Nucleation of superconductivity in a film in a stepped magnetic field

The linearized Ginzburg–Landau operator H = −∂²/∂x² + (−i∂/∂y − A(x))² + V(x) acts in the continuum strip, with ψ = 0 at x = 0 and ∂ψ/∂x = −½ψ at x = 2. The field B = A′ is 0.5 for 0 < x < 1.5 and 0 for 1.5 < x < 2, and A(0) = 0. V is −0.5 for 0 < x < 1.5, and otherwise 0. Enclose E, the bottom of the spectrum.

Bounds are rounded outwards (lower ones down, upper ones up), and the least values of G and the parabolas' minima are rounded down. Gaps come from the printed numbers.

Here A = ½x and 0.75 in turn. For ψ = e^(iky)f(x), the potential for f is (A − k)² + V, with lowest level E(k).

From above, take f = 3x − x² on 0 < x < 2.
x | ∫f² | ∫f′² | ∫Af² | ∫A²f²
0 to 1.5 | 81/20 | 9/2 | 2673/1280 | 21141/17920
1.5 to 2 | 47/20 | 1/6 | 141/80 | 423/320
The best k is ⟨A⟩ ≈ 0.6017, with energy 0.7292 + 0.3909 − 0.3620 − 0.0039 (the last from V and the boundary), so E ≤ 0.755.

At k = 0.6, for any continuous F, expanding ∫(f′ + Ff)² ≥ 0 bounds E(k) by the least of G = F′ − F² + (A − 0.6)² + V.
x | F | G | least
0 to 0.25 | −2 + 4.4x | 0.26 + 17x − 19.11x² | 0.260
0.25 to 0.5 | −1.24 + 1.36x | −0.3176 + 2.7728x − 1.5996x² | 0.275
0.5 to 0.75 | −1.04 + 0.96x | −0.2616 + 1.3968x − 0.6716x² | 0.268
0.75 to 1 | −0.92 + 0.8x | −0.1864 + 0.872x − 0.39x² | 0.248
1 to 1.25 | −0.88 + 0.76x | −0.1544 + 0.7376x − 0.3276x² | 0.255
1.25 to 1.5 | −0.93 + 0.8x | −0.2049 + 0.888x − 0.39x² | 0.249
1.5 to 1.75 | −0.27 + 0.36x | 0.3096 + 0.1944x − 0.1296x² | 0.252
1.75 to 2 | −0.41 + 0.44x | 0.2944 + 0.3608x − 0.1936x² | 0.241
The boundary term has the right sign, as F(2) = 0.47 ≤ 0.5, so E(0.6) ≥ 0.241, against an uncertified estimate of 0.745.

A ranges from 0 to 0.75, and beyond those k the potential only rises. In between, E(k) − k² is a minimum of functions linear in k, so it's concave and lies above its chords. Fine step potentials bound E(k) at each node:
k | E(k) ≥ | parabola below E back to the last node (rounded) | its minimum
0 | 1.104 | – | –
0.6 | 0.744 | k² − 1.2000k + 1.1040 | 0.744 at 0.6
0.75 | 0.764 | k² − 1.2167k + 1.1140 | 0.743 at 0.61
The weakest stretch, 0.6 to 0.75, gives E ≥ 0.743.

Finite elements at k = 0.606 give E ≤ 0.744671. Adding nodes where the bound is weakest, with each E(k) bounded to five places:
nodes | weakest k | lower | gap/max abs(B) | seconds
2 | 0.60 | 0.7427 | 0.0039 | 0.04
3 | 0.61 | 0.744640 | 6.2e-5 | 0.06
With 3 nodes, the parabolas stay above the unrounded upper bound outside [0.6, 0.75], so any minimizing k lies there.

At k = 0.606, ⟨x⟩ ≈ 1.30, ⟨(A − k)²⟩ ≈ 0.0270 and E″ ≈ 2.0, and the regions hold 0.6359 and 0.3641 of the state (uncertified).